Young-diagram inequalities for the SU(4) isosceles triangular tube

For each n ∈ ℤ, the sites aₙ, bₙ and cₙ have four states (colours), P swaps two sites, and

H = Σₙ [4 [P(aₙ, aₙ₊₁) + P(bₙ, bₙ₊₁) + P(cₙ, cₙ₊₁)] + 3 [P(aₙ, bₙ) + P(bₙ, cₙ)] − 2 P(aₙ, cₙ)].

Bound the ground-state energy per cell, e, in exact rationals.

Bounds are rounded outwards (lower ones down, upper ones up), but values after ≈ are rounded to the nearest. The gap and percentages come from the printed bounds.

Averaged over n, let x = ⟨P(aₙ, aₙ₊₁) + P(cₙ, cₙ₊₁)⟩/2, y = ⟨P(bₙ, bₙ₊₁)⟩, z = ⟨P(aₙ, bₙ) + P(bₙ, cₙ)⟩/2 and u = ⟨P(aₙ, cₙ)⟩, so that e = 8x + 4y + 6z − 2u. A block here is two groups of sites, with one coupling inside each and one between them. The sum P(A) of all swaps in a group equals Σ(column − row) over the boxes of its Young diagram, which has at most four rows and is written by row lengths. The swaps across are P(A; B) = P(A ∪ B) − P(A) − P(B), and α⊗β → γ gives the diagrams of A, B and A ∪ B. A block's lowest level, averaged over its images under the lattice's symmetries, is a linear inequality on the means, and a linear program combines these.

Single bonds give x ≥ −1, y ≥ −1, z ≥ −1 and u ≤ 1, so e ≥ −8 − 4 − 6 − 2 = −20.

Blocks of three sites:
- 2P(a₁, c₁; b₁) − P(a₁, c₁) is least for [11]⊗[1] → [111], at 2(−3 + 1) − (−1) = −3, tied with [2]⊗[1] → [21], so 4z − u ≥ −3 (the last optimum had −5).
Then e = 8x + 4y + (3/2)(4z − u) − (1/2)u ≥ −8 − 4 − 9/2 − 1/2 = −17. An optimal point is x = −1, y = −1, z = −1/2, u = 1. Such blocks of four, five or six gain nothing in x, y, z and u alone.

Bring in the uncoupled p = ⟨P(aₙ, bₙ₊₁) + P(bₙ, aₙ₊₁) + P(bₙ, cₙ₊₁) + P(cₙ, bₙ₊₁)⟩/4 and q = ⟨P(aₙ, aₙ₊₂) + P(cₙ, cₙ₊₂)⟩/2, which must cancel in the end:
- 2P(b₁, a₂, a₃; a₁, b₂) − P(a₁, b₂) is least for [111]⊗[2] → [2111], at 2(−5 + 3 − 1) − 1 = −7, tied with [21]⊗[11] → [2111] and [21]⊗[2] → [221], so 2x + 2y + 4z + p + 2q ≥ −7.
- 2P(a₁, a₃; a₂) − P(a₁, a₃) is least for [11]⊗[1] → [111], at 2(−3 + 1) − (−1) = −3, tied with [2]⊗[1] → [21], so 4x − q ≥ −3.
- 3P(a₁, c₁, b₂; b₁) − P(a₁, c₁, b₂) is least for [111]⊗[1] → [1111], at 3(−6 + 3) − (−3) = −6, tied with [21]⊗[1] → [211] and [3]⊗[1] → [31], so 3y + 6z − u − 2p ≥ −6.
- P(b₁, c₁, a₂, c₂, b₃; b₂) is least for [221]⊗[1] → [2211], at −5 + 2 = −3, tied with [311]⊗[1] → [3111], so 2y + 2z + p ≥ −3.
Then e = (4/5)(2x + 2y + 4z + p + 2q) + (8/5)(4x − q) + (23/25)y + (11/25)(3y + 6z − u − 2p) + (2/25)(2y + 2z + p) − (39/25)u ≥ −28/5 − 24/5 − 23/25 − 66/25 − 6/25 − 39/25 = −394/25 = −15.76. An optimal point is x = −23/25, y = −1, z = −2/5, u = 1, p = −1/5, q = −17/25.

Bring in the uncoupled r = ⟨P(bₙ, bₙ₊₂)⟩, which must cancel in the end:
- 3P(a₁, a₂, b₂; b₁, a₃) + P(a₁, a₂, b₂) is least for [111]⊗[2] → [2111], at 3(−5 + 3 − 1) + (−3) = −12, tied with [21]⊗[11] → [2111], so 4x + 3y + 4z + 7p + 3q ≥ −12.
- 2P(c₁, b₂, b₃; b₁, c₂) − P(b₁, c₂) is least for [111]⊗[2] → [2111], at 2(−5 + 3 − 1) − 1 = −7, tied with [21]⊗[11] → [2111] and [21]⊗[2] → [221], so 2x + 2y + 4z + p + 2r ≥ −7.
- 4P(b₁, a₂, c₂, b₃; b₂) − P(b₁, a₂, c₂, b₃) is least for [211]⊗[1] → [2111], at 4(−5 + 2) − (−2) = −10, tied with [31]⊗[1] → [311] and [4]⊗[1] → [41], so 8y + 8z − u − 4p − r ≥ −10.
Then e = (28/39)(2x + 2y + 4z + p + 2q) + (4/117)(4x + 3y + 4z + 7p + 3q) + (16/117)(2x + 2y + 4z + p + 2r) + (20/13)(4x − q) + (32/117)(8y + 8z − u − 4p − r) + (5/78)(4z − u) − (389/234)u ≥ −196/39 − 16/39 − 112/117 − 60/13 − 320/117 − 5/26 − 389/234 = −1825/117 ≈ −15.5983. An optimal point is x = −211/234, y = −11/13, z = −1/2, u = 1, p = −34/117, q = −71/117, r = −71/117.

All two-group blocks of up to six among seven consecutive sites (ordered a₁, b₁, c₁, a₂, …), with 10 unknowns, give e ≥ −15.5712 from 10 inequalities, a separate certificate that is not printed. The uncoupled p, q and r were picked with hindsight, by trying subsets of the means in this program's certificate.

From above, take products of antisymmetrized blocks. A swap is −1 inside one, and between blocks its mean is the chance of equal colours. Periods of 1, 2, 3 and 4 cells were searched.
- Single sites, repeated every two cells: give colour 1 to a₁, c₁, b₂ and colour 2 to b₁, a₂, c₂. Then x = 0, y = 0, z = 0 and u = 1, so e ≤ −2.
- Pairs, repeated every four cells: antisymmetrize a₁a₂ in colours {1, 2}, b₁b₂ in colours {3, 4}, c₁c₂ in colours {1, 2}, a₃a₄ in colours {3, 4}, b₃b₄ in colours {1, 2} and c₃c₄ in colours {3, 4}. Then x = (−4×1 + 4×0)/8 = −1/2, y = (−2×1 + 2×0)/4 = −1/2, z = 0 and u = 1/2, so e ≤ −7.
- Up to four sites, repeated every four cells: antisymmetrize a₁a₂ in colours {1, 2}, b₁c₁b₂c₂ in a singlet, a₃a₄ in colours {3, 4} and b₃c₃b₄c₄ in a singlet. Then x = (−4×1 + 2×0 + 2×1/4)/8 = −7/16, y = (−2×1 + 2×1/4)/4 = −3/8, z = (4×1/4 − 4×1)/8 = −3/8 and u = 1/4, so e ≤ −31/4 = −7.75.

Numerically, weighted clusters of 8 sites certify e ≥ −13.935 (0.8 s for the best cluster tried), and a matrix-product state of bond dimension 32 certifies e ≤ −10.520 (19 s). The gap between the rational bounds −15.5712 (from all two-group blocks) and −31/4 is 7.82, about 54% of the best upper bound's depth below the infinite-temperature energy of 4.

The matrix-product state has x = −0.569, y = −0.502, z = −0.420, u = 0.721, p = 0.048, q = 0.053 and r = 0.154 (uncertified).

With coupling J on the u bonds, e = 8x + 4y + 6z + Ju. Keep to coupled pairs. Other blocks then matter too:
- P(b₁, a₂, c₂, b₃; b₂) is least for [211]⊗[1] → [2111], at −5 + 2 = −3, so y + z ≥ −3/2.
- P(a₁, b₂, c₂, a₃; a₂) is least for [211]⊗[1] → [2111], at −5 + 2 = −3, so 2x + z + u ≥ −3.

J | optimal x, y, z, u | e ≥
−16 to −1/2 | −1, −1, −1/2, 1 | −15 + J
−1/2 to 0 | −1, −7/10, −4/5, −1/5 | −78/5 − (1/5)J